A Delsarte–Yudin test of a Reed–Solomon code of length 5 and dimension 2 over GF(5) as a ground state of −ln r on S¹⁹

N = 25 classical particles lie on the unit sphere in ℝ²⁰, and r is the chord between two. The energy E sums −ln r over all 300 pairs, and E₀ is its minimum. The candidate is the values of all polynomials of degree below 2 over GF(5) at 5 fixed points, with each symbol replaced by a vertex of a regular simplex in ℝ⁴ centred at 0 and the whole vector normalized.

Bounds are rounded outwards (lower ones down, upper ones up). Unlike other decimals, differences from a bound (also as percentages) use its printed value.

Words that differ in w places have the inner product 1 − (1/4)w. Any 2 symbols determine a word, so inclusion–exclusion counts its partners as 20 at w = 4, 4 at w = 5.

With t = x·y = 1 − r²/2, a pair has f(t) = −½ ln(2 − 2t). The zonal polynomials of S¹⁹ are P₁ = t, P₂ = (20t² − 1)/19, P₃ = (22t³ − 3t)/19, … Decimals are calculated from unrounded values, and then rounded.
t | partners n | f | P₂ | P₃
−1/4 | 4 | −0.4581454 | 1/76 | 13/608
0 | 20 | −0.3465736 | −1/19 | 0
So E/N = ½ Σ n f = −4.382027. The candidate's structure factors S_k = 1 + Σ n P_k are S₁ = 0, S₂ = 0, S₃ = 165/152, so it's a 2-design. Any configuration's S_k are sums of squares, and for h = Σ c_k P_k,
2E/N = 25c₀ − h(1) + Σ n (f − h) + Σ_(k≥1) c_k S_k.
A bound needs h ≤ f and c₁, c₂, … ≥ 0.

Interpolating f at its own −1/4, −1/4, 0, 0 gives Newton coefficients −0.4581454, 0.4, 0.1851484, 0.1188127, and h = −0.3343459 + 0.5162017 P₁ + 0.232327 P₂ + 0.102611 P₃. It proves E₀/N ≥ −4.43773, and misses the candidate by (c₃S₃)/2 ≈ 0.0557.

In an ideal 2-design, the 24 partners would have Σt = −1, Σt² = 1/4. Radau quadrature puts them at −1 and the root of 92t + 3, with weights 0.22, 23.78. The divided differences of f at −1, −3/92, −3/92 are
order 0: −0.6931472, −0.3626177, −0.3626177
order 1: 0.3416709, 0.4842105
order 2: 0.1473444
Newton's products expand as
t + 1 = 1 + P₁
(t + 1)(t + 3/92) = 19/230 + (95/92) P₁ + (19/20) P₂
So h = −0.3393044 + 0.4938199 P₁ + 0.1399771 P₂. The slack f − h = (t + 1)(t + 3/92)² f⁽³⁾(ξ)/6 is nonnegative, like every derivative of f. Hence E₀/N ≥ (25c₀ − h(1))/2 ≈ (25 × (−0.3393044) − 0.294493)/2, and
−4.38856 ≤ E₀/N ≤ −4.38202.

These bounds differ by 0.00654, which is 1.7% of the 0.385 saved over random positions. Of the slack, 85.0% comes from t = −1/4 and 15.0% from t = 0. The best of 100 numerical descents has the candidate's energy, to 0.01% of the gap, so its optimality is left open here.

Lower degrees give −4.404 (degree 1, contacts at −0.042).